Kerr modes with pair hopping on a square

The a are boson annihilation operators, with no limit on the numbers n = a†a. Enclose the lowest eigenvalue E₀ of
  (a) H = −2a₁†a₁ − 2a₂†a₂ − 2a₃†a₃ − 2a₄†a₄ + 3a₁†²a₁² + 3a₂†²a₂² + 3a₃†²a₃² + 3a₄†²a₄² − (2a₁² + 2a₂² + 2a₃² + 2a₄² + a₂†²a₁² + a₄†²a₁² + a₃†²a₂² + a₄†²a₃² + h.c.)
  (b) H = 2a₁†a₁ + 2a₂†a₂ − 4a₃†a₃ − 4a₄†a₄ + 5a₁†²a₁² + 5a₂†²a₂² + 5a₃†²a₃² + 5a₄†²a₄² − (6a₁² + 6a₂² + 6a₃² + 6a₄² + a₂†²a₁² + 2a₄†²a₁² + 2a₃†²a₂² + a₄†²a₃² + h.c.)
  (c) H = −2a₁†a₁ − 4a₂†a₂ − 2a₃†a₃ − 4a₄†a₄ + 5a₁†²a₁² + 5a₂†²a₂² + 5a₃†²a₃² + 5a₄†²a₄² − (6a₁² + 6a₂² + 6a₃² + 6a₄² + 2a₂†²a₁² + a₄†²a₁² + a₃†²a₂² + a₄†²a₃² + h.c.)
  (d) H = 5a₁†²a₁² + 5a₂†²a₂² + 5a₃†²a₃² + 5a₄†²a₄² − (2a₁² + 2a₂² + 2a₃² + 2a₄² + a₂†²a₁² + a₄†²a₁² + a₃†²a₂² + a₄†²a₃² + h.c.)

Bounds are rounded outwards (lower ones down, upper ones up). Percentages come from the rounded numbers as printed.

(a) With |A|² = A†A, put each term that changes the n's into a square:
  |a₁² − a₂²|² = a₁†²a₁² + a₂†²a₂² − (a₂†²a₁² + h.c.)
  |a₁² − a₄²|² = a₁†²a₁² + a₄†²a₄² − (a₄†²a₁² + h.c.)
  |a₂² − a₃²|² = a₂†²a₂² + a₃†²a₃² − (a₃†²a₂² + h.c.)
  |a₃² − a₄²|² = a₃†²a₃² + a₄†²a₄² − (a₄†²a₃² + h.c.)
  (2/3)|−3 + a₁²|² = 6 + (2/3)a₁†²a₁² − (2a₁² + h.c.)
  (2/3)|−3 + a₂²|² = 6 + (2/3)a₂†²a₂² − (2a₂² + h.c.)
  (2/3)|−3 + a₃²|² = 6 + (2/3)a₃†²a₃² − (2a₃² + h.c.)
  (2/3)|−3 + a₄²|² = 6 + (2/3)a₄†²a₄² − (2a₄² + h.c.)
Since a†²a² = n(n − 1), what is left is −24 and a function of each whole number n:
  (1/3)n₁(n₁ − 1) − 2n₁ ≥ −4, at n₁ = 3
  (1/3)n₂(n₂ − 1) − 2n₂ ≥ −4, at n₂ = 3
  (1/3)n₃(n₃ − 1) − 2n₃ ≥ −4, at n₃ = 3
  (1/3)n₄(n₄ − 1) − 2n₄ ≥ −4, at n₄ = 3
The squares are nonnegative, so adding all this gives E₀ ≥ −40.

For an upper bound, take coherent states with α = (1.8, 1.8, 1.8, 1.8), which replace each a and a† by its α. Then ⟨H⟩ = −2·3.24 − 2·3.24 − 2·3.24 − 2·3.24 + 3·10.4976 + 3·10.4976 + 3·10.4976 + 3·10.4976 − 4·3.24 − 4·3.24 − 4·3.24 − 4·3.24 − 2·10.4976 − 2·10.4976 − 2·10.4976 − 2·10.4976 = −35.7696.

Hence −40 ≤ E₀ ≤ −35.7696, a gap of 12% of the trial energy's depth below the vacuum (at 0).

(b) Take
  |a₁² − a₂²|² = a₁†²a₁² + a₂†²a₂² − (a₂†²a₁² + h.c.)
  2|a₁² − a₄²|² = 2a₁†²a₁² + 2a₄†²a₄² − (2a₄†²a₁² + h.c.)
  2|a₂² − a₃²|² = 2a₂†²a₂² + 2a₃†²a₃² − (2a₃†²a₂² + h.c.)
  |a₃² − a₄²|² = a₃†²a₃² + a₄†²a₄² − (a₄†²a₃² + h.c.)
  2|−3 + a₁²|² = 18 + 2a₁†²a₁² − (6a₁² + h.c.)
  2|−3 + a₂²|² = 18 + 2a₂†²a₂² − (6a₂² + h.c.)
  (3/2)|−4 + a₃²|² = 24 + (3/2)a₃†²a₃² − (6a₃² + h.c.)
  (3/2)|−4 + a₄²|² = 24 + (3/2)a₄†²a₄² − (6a₄² + h.c.)
What is left is −84 and
  2n₁ ≥ 0, at n₁ = 0
  2n₂ ≥ 0, at n₂ = 0
  (1/2)n₃(n₃ − 1) − 4n₃ ≥ −10, at n₃ = 4
  (1/2)n₄(n₄ − 1) − 4n₄ ≥ −10, at n₄ = 4
So E₀ ≥ −104.

For an upper bound, take coherent states with α = (1.8, 1.8, 1.8, 1.8). Then ⟨H⟩ = 2·3.24 + 2·3.24 − 4·3.24 − 4·3.24 + 5·10.4976 + 5·10.4976 + 5·10.4976 + 5·10.4976 − 12·3.24 − 12·3.24 − 12·3.24 − 12·3.24 − 2·10.4976 − 4·10.4976 − 4·10.4976 − 2·10.4976 = −84.4992.

Hence −104 ≤ E₀ ≤ −84.4992, a gap of 23% of the trial energy's depth below the vacuum (at 0).

(c) Take
  2|a₁² − a₂²|² = 2a₁†²a₁² + 2a₂†²a₂² − (2a₂†²a₁² + h.c.)
  |a₁² − a₄²|² = a₁†²a₁² + a₄†²a₄² − (a₄†²a₁² + h.c.)
  (1/12)|3a₂² − 4a₃²|² = (3/4)a₂†²a₂² + (4/3)a₃†²a₃² − (a₃†²a₂² + h.c.)
  |a₃² − a₄²|² = a₃†²a₃² + a₄†²a₄² − (a₄†²a₃² + h.c.)
  (3/7)|−7 + 2a₁²|² = 21 + (12/7)a₁†²a₁² − (6a₁² + h.c.)
  (3/7)|−7 + 2a₂²|² = 21 + (12/7)a₂†²a₂² − (6a₂² + h.c.)
  (1/4)|−8 + 3a₃²|² = 16 + (9/4)a₃†²a₃² − (6a₃² + h.c.)
  (1/4)|−8 + 3a₄²|² = 16 + (9/4)a₄†²a₄² − (6a₄² + h.c.)
What is left is −74 and
  (2/7)n₁(n₁ − 1) − 2n₁ ≥ −32/7, at n₁ = 4
  (15/28)n₂(n₂ − 1) − 4n₂ ≥ −67/7, at n₂ = 4
  (5/12)n₃(n₃ − 1) − 2n₃ ≥ −7/2, at n₃ = 3
  (3/4)n₄(n₄ − 1) − 4n₄ ≥ −15/2, at n₄ = 3
So E₀ ≥ −694/7 ≥ −99.1429.

For an upper bound, take coherent states with α = (1.8, 1.8, 1.6, 1.6). Then ⟨H⟩ = −2·3.24 − 4·3.24 − 2·2.56 − 4·2.56 + 5·10.4976 + 5·10.4976 + 5·6.5536 + 5·6.5536 − 12·3.24 − 12·3.24 − 12·2.56 − 12·2.56 − 4·10.4976 − 2·8.2944 − 2·8.2944 − 2·6.5536 = −91.7632.

Hence −99.1429 ≤ E₀ ≤ −91.7632, a gap of 8.0% of the trial energy's depth below the vacuum (at 0).

(d) Take
  |a₁² − a₂²|² = a₁†²a₁² + a₂†²a₂² − (a₂†²a₁² + h.c.)
  |a₁² − a₄²|² = a₁†²a₁² + a₄†²a₄² − (a₄†²a₁² + h.c.)
  |a₂² − a₃²|² = a₂†²a₂² + a₃†²a₃² − (a₃†²a₂² + h.c.)
  |a₃² − a₄²|² = a₃†²a₃² + a₄†²a₄² − (a₄†²a₃² + h.c.)
  (1/3)|−2 + 3a₁²|² = 4/3 + 3a₁†²a₁² − (2a₁² + h.c.)
  (1/3)|−2 + 3a₂²|² = 4/3 + 3a₂†²a₂² − (2a₂² + h.c.)
  (1/3)|−2 + 3a₃²|² = 4/3 + 3a₃†²a₃² − (2a₃² + h.c.)
  (1/3)|−2 + 3a₄²|² = 4/3 + 3a₄†²a₄² − (2a₄² + h.c.)
What is left is −16/3 and
  nothing on site 1
  nothing on site 2
  nothing on site 3
  nothing on site 4
So E₀ ≥ −16/3 ≥ −5.3334.

For an upper bound, take coherent states with α = (0.8, 0.8, 0.8, 0.8). Then ⟨H⟩ = 5·0.4096 + 5·0.4096 + 5·0.4096 + 5·0.4096 − 4·0.64 − 4·0.64 − 4·0.64 − 4·0.64 − 2·0.4096 − 2·0.4096 − 2·0.4096 − 2·0.4096 = −5.3248.

Hence −5.3334 ≤ E₀ ≤ −5.3248, a gap of 0.16% of the trial energy's depth below the vacuum (at 0).